Glauber dynamics of a lattice gas on the tetragonal lattice

Every site of the tetragonal lattice (each site has 4 in-plane bonds and 2 interlayer bonds) has a particle (●) or none (○). A configuration's weight has a factor 1/3 per in-plane bond with both ends occupied, 0 per interlayer bond with both ends occupied and 1/3 per particle. At rate 1 each site is redrawn given the rest. Bound the generator's least nonzero decay rate Δ, for all large periodic systems whose sides are multiples of 6 cells.

All bounds and ranges are rounded outwards (lower limits down, upper ones up). The percentage width comes from the printed bounds.

Dobrushin's bound. A one-site difference between two coupled copies heals at rate 1. It spreads to a neighbour no faster than its influence, the total variation by which it changes that neighbour's law. So Δ ≥ 1 − Σ influence. Throughout, outside neighbours are treated as independent, even if shared or adjacent, which only adds cases. A site's law, as one neighbour (the partner) changes, with one row for each value of its odds:
other neighbours | odds ●:○ without the partner | P(●) if the partner is ●, ○ | influence
in-plane bond:
in-plane ●●●, interlayer ●● | 0:1 | 0, 0 | 0
in-plane ●●●, interlayer ○○ | 1:81 | 1/244, 1/82 | 81/10004
in-plane ●●○, interlayer ○○ | 1:27 | 1/82, 1/28 | 27/1148
in-plane ●○○, interlayer ○○ | 1:9 | 1/28, 1/10 | 9/140
in-plane ○○○, interlayer ○○ | 1:3 | 1/10, 1/4 | 3/20
interlayer bond:
in-plane ●●●●, interlayer ● | 0:1 | 0, 0 | 0
in-plane ●●●●, interlayer ○ | 1:243 | 0, 1/244 | 1/244
in-plane ●●●○, interlayer ○ | 1:81 | 0, 1/82 | 1/82
in-plane ●●○○, interlayer ○ | 1:27 | 0, 1/28 | 1/28
in-plane ●○○○, interlayer ○ | 1:9 | 0, 1/10 | 1/10
in-plane ○○○○, interlayer ○ | 1:3 | 0, 1/4 | 1/4
Here 1 − (4·0.15 + 2·1/4) is −1/10, so it fails.

Pairs. Minus the generator is a sum H of projectors hₓ = 1 − (conditional average over site x), which commute unless adjacent, so H² ≥ H + Σ{h,h′} over bonds. Also {h,h′} ≥ −c(h + h′), with c the two sites' maximal correlation given the rest. The largest distinct values:
bond | their odds without each other | joint weights | c²
in-plane | 1:3, 1:3 | [[1,9], [9,27]] | 54²/(10·36·10·36) = 9/400
interlayer | 1:3, 1:3 | [[0,1], [1,3]] | 1²/(1·4·1·4) = 1/16
So the largest c on each bond equals the largest influence, and this gains nothing on Dobrushin.

The coefficient of h may depend on the other sites, which h leaves alone. An exact check shows {h,h′} + ah + a′h′ ≥ 0 with these a, listed by the site's odds without its partner, for partner ●, ○ (a dash where h vanishes):
interlayer bond: 1:243 → –, 0.016; 1:81 → –, 0.013; 1:27 → –, 0.036; 1:9 → –, 0.101; 1:3 → –, 0.251
in-plane bond: 1:81 → 0.215, 0.008; 1:27 → 0.288, 0.021; 1:9 → 0.391, 0.052; 1:3 → 0.539, 0.099
Over its bonds, a site's a add up to 2·0.016 + 4·0.215 = 0.892 amid in-plane ●●●●, interlayer ○○; 2·0.013 + 0.008 + 3·0.288 = 0.898 amid in-plane ●●●○, interlayer ○○; 2·0.036 + 2·0.021 + 2·0.391 = 0.896 amid in-plane ●●○○, interlayer ○○; 2·0.101 + 3·0.052 + 0.539 = 0.897 amid in-plane ●○○○, interlayer ○○; 2·0.251 + 4·0.099 = 0.898 amid in-plane ○○○○, interlayer ○○. The largest possible sum is 0.898, so Δ ≥ 0.102.

Clusters. A semidefinite program shares the products in H² among the bonds and the connected sets of k sites, so that each set's Σb{h,h′} + Σah is ≥ 0 for every boundary. Then Δ ≥ 1 − Σa, summed over the sets that contain a site.
k | shapes | boundary cases | Δ ≥ (each a constant) | Δ ≥ (each a depends on the neighbours) | unknowns in the latter | seconds
2 | 2 | 34 | fails (≈ −0.10) | 0.107 | 13 | 0.02
3 | 3 | 347 | 0.0237 | 0.179 | 68 | 0.3
4 | 11 | 3956 | 0.119 | 0.231 | 250 | 12
Without the positive products of non-neighbours, k = 4 gives 0.143.

Upper bound. Δ ≤ ⟨H²⟩/⟨H⟩ for any test function. Take Σεₓuₓ, with u = 1, 0 on ●, ○ and ε alternating in sign. With dₓ = hₓuₓ, the ratio is 1 + 2Σ_bonds Re(ε*ε′)⟨dd′⟩/Σ_sites |ε|²⟨d²⟩. Each average lies between its extremes over all boundary conditions of a surrounding patch:
patch | ⟨d²⟩ | ⟨dd′⟩ in-plane | ⟨dd′⟩ interlayer | Δ ≤
12 sites (0.04 s) | 0.066 to 0.185 | 0.0046 to 0.025 | 0.009 to 0.0376 | 0.804
14 sites (0.06 s) | 0.066 to 0.181 | 0.0046 to 0.025 | 0.009 to 0.0376 | 0.799
20 sites (1 s) | 0.066 to 0.17 | 0.0046 to 0.0241 | 0.009 to 0.0356 | 0.786
Per cell, the last is 1 + (−4·0.0046 − 2·0.009)/(0.17). So 0.231 ≤ Δ ≤ 0.786, a width of 71% of the upper bound.